Order of two Bloch levels at Γ in a tetragonal lattice with space group P4₃22

A particle in the infinite continuum has H = −∇² + V, with

V = −0.1 C₁ + 0.1 C₂
C₁ = cos x + cos y
C₂ = sin x sin z + sin y cos z

The coordinates are the phases bᵢ·r of the cell's reciprocal basis, so ∇² = ∂x² + ∂y² + 0.75∂z², with energies in units of ħ²b₁²/2m. Reciprocal vectors G = (h, j, l) have integer entries, and |G|² = h² + j² + 0.75l².

At Bloch vector k = (0, 0, 0), sector A is even under (x, y, z) → (y, −x, z + π/2) and (y, x, −z + π/2). Sector B is odd under (−x, −y, z + π) and (−x, y, −z). Bound their lowest levels, E_A and E_B, and Δ = E_B − E_A.

Bounds and percentage ranges are rounded outwards (lower limits down, upper ones up). Percentages and bounds on Δ come from the printed numbers.

Term by term V ≥ −(0.1×2 + 0.1×2) = −0.4, and subdividing the cell proves V ≥ v = −0.245.

Sector A has symmetrized waves of kinetic energy 0, 1, 1.75, …, of which seven are needed.

function | kinetic energy t | mean square
f₁ = 1 | 0 | 1
f₂ = cos x + cos y | 1 | 1
f₃ = sin x sin z + sin y cos z | 1.75 | 1/2
f₄ = cos x cos y | 2 | 1/4
f₅ = cos x sin y cos z + sin x cos y sin z | 2.75 | 1/4
f₆ = cos 2x + cos 2y | 4 | 1
f₇ = sin 2x sin z + sin 2y cos z | 4.75 | 1/2

C₁f₁ = f₂
C₂f₁ = f₃
Vf₁ = −0.1 f₂ + 0.1 f₃
C₁f₂ = f₁ + 2 f₄ + (1/2) f₆
C₂f₂ = f₅ + (1/2) f₇
Vf₂ = −0.1 f₁ − 0.2 f₄ + 0.1 f₅ − 0.05 f₆ + 0.05 f₇

So f₁ has energy θ = 0, and squared couplings (after normalization) w₂ = 0.1² = 0.01 and w₃ = 0.1²/2 = 0.005. Orthogonal to f₁ and f₂, H ≥ t + v ≥ 1.75 − 0.245 = 1.505. So E = −0.0133 is a lower bound if the Schur complement of H − E on f₁ and f₂ is nonnegative. Each other function lowers that by at most the product of its couplings over t + v − E, which leaves [[a, b], [b, c]], with
a = 0.0133 − 0.005/1.5183 ≥ 0.01
c = 1.0133 − 0.01/1.7683 − 0.0025/2.5183 − 0.0025/3.7683 − 0.00125/4.5183 ≥ 1.00571
b = −0.1
As a > 0 and ac ≥ b², E_A ≥ −0.0133. From above, f₁ + u f₂ has energy (−0.2 u + u²)/(1 + u²), and u = 0.099 gives E_A ≤ −0.0099.

Sector B starts at t = 0.75, 1, 1.75, …, of which ten are needed.

function | t | mean square
g₁ = sin z | 0.75 | 1/2
g₂ = sin x | 1 | 1/2
g₃ = cos x sin z | 1.75 | 1/4
g₄ = cos y sin z | 1.75 | 1/4
g₅ = sin x cos y | 2 | 1/4
g₆ = sin x sin y cos z | 2.75 | 1/8
g₇ = sin 2x | 4 | 1/2
g₈ = sin x cos 2z | 4 | 1/4
g₉ = sin y sin 2z | 4 | 1/4
g₁₀ = cos 2x sin z | 4.75 | 1/4

C₁g₁ = g₃ + g₄
C₂g₁ = (1/2) g₂ − (1/2) g₈ + (1/2) g₉
Vg₁ = 0.05 g₂ − 0.1 g₃ − 0.1 g₄ − 0.05 g₈ + 0.05 g₉
C₁g₂ = g₅ + (1/2) g₇
C₂g₂ = (1/2) g₁ + g₆ − (1/2) g₁₀
Vg₂ = 0.05 g₁ − 0.1 g₅ + 0.1 g₆ − 0.05 g₇ − 0.05 g₁₀

Here θ = 0.75, and w₂ = 0.05² = 0.0025, w₃ = 0.1²/2 = 0.005, w₄ = 0.1²/2 = 0.005, w₈ = 0.05²/2 = 0.00125 and w₉ = 0.05²/2 = 0.00125. Keeping g₁ and g₂, with E = 0.7269 below 1.75 − 0.245:
a = 0.0231 − 0.01/0.7781 − 0.0025/3.0281 ≥ 0.00942
c = 0.2731 − 0.005/1.0281 − 0.0025/1.7781 − 0.0025/3.0281 − 0.00125/3.7781 ≥ 0.26567
b = 0.05
As a > 0 and ac ≥ b², E_B ≥ 0.7269. From above, g₁ + u g₂ has energy (0.75 + 0.1 u + u²)/(1 + u²), and u = −0.19 gives E_B ≤ 0.7404.

So far 0.7368 ≤ Δ ≤ 0.7537, which already puts A lower. Now let P project on a sector's n functions of least kinetic energy, listed above or not. Ritz's upper bound ignores the rest. Schur's lower bound keeps the couplings to them, but lowers V to −0.245 among them. Aronszajn's lowers W = V + 0.245 ≥ 0 to WP(PWP)⁻¹PW, and also bounds the second level, which Temple's inequality needs.

sector | n | Ritz (upper) | Schur | Aronszajn | Temple | (upper − best lower)/splitting | time
A | 1 | 0.000 | −0.017 | −0.016 | −0.019 | 2.2% | 3 ms
A | 3 | −0.012711 | −0.012801 | −0.012798 | −0.012913 | 0.012% | 3 ms
A | 7 | −0.0127840 | −0.0127918 | −0.0127918 | −0.0128192 | 0.0011% | 2 ms
B | 1 | 0.750 | 0.695 | 0.701 | 0.446 | 6.6% | 2 ms
B | 4 | 0.7309 | 0.7296 | 0.7297 | 0.7197 | 0.16% | 2 ms
B | 10 | 0.729825 | 0.729811 | 0.729811 | 0.729623 | 0.0019% | 2 ms

Hence 0.7425950 ≤ Δ ≤ 0.7426168, and A is lower. Among all the levels at this k (uncertified), E_A is band 1 and E_B is shared by bands 2 and 3.

First-order perturbation theory gives Δ = 0.75. Second order gives 0 − 0.01/1 − 0.005/1.75 ≈ −0.0128571 for A, which is provably too low, by 0.0087% to 0.0099% of |Δ|. For B it gives 0.75 − 0.0025/0.25 − 0.01/1 − 0.0025/3.25 ≈ 0.7292308, which is provably too low, by 0.078% to 0.081% of |Δ|.

Against E_A ≈ −0.01279141 (from a more precise calculation), at n = 3 the Ritz value, −0.01271102, is 0.00008039 too high and the Schur bound, −0.01280080, is 0.00000939 too low. The omitted part of the state has mean kinetic energy 2.3 and mean potential −0.004 (uncertified), where the bound assumes −0.245. Giving every omitted function the least of their kinetic energies, 2, makes the Schur bound −0.01282707, which multiplies its error by 3.8. Using the floor −0.4 instead makes the Schur bound −0.01280812, which multiplies its error by 1.8.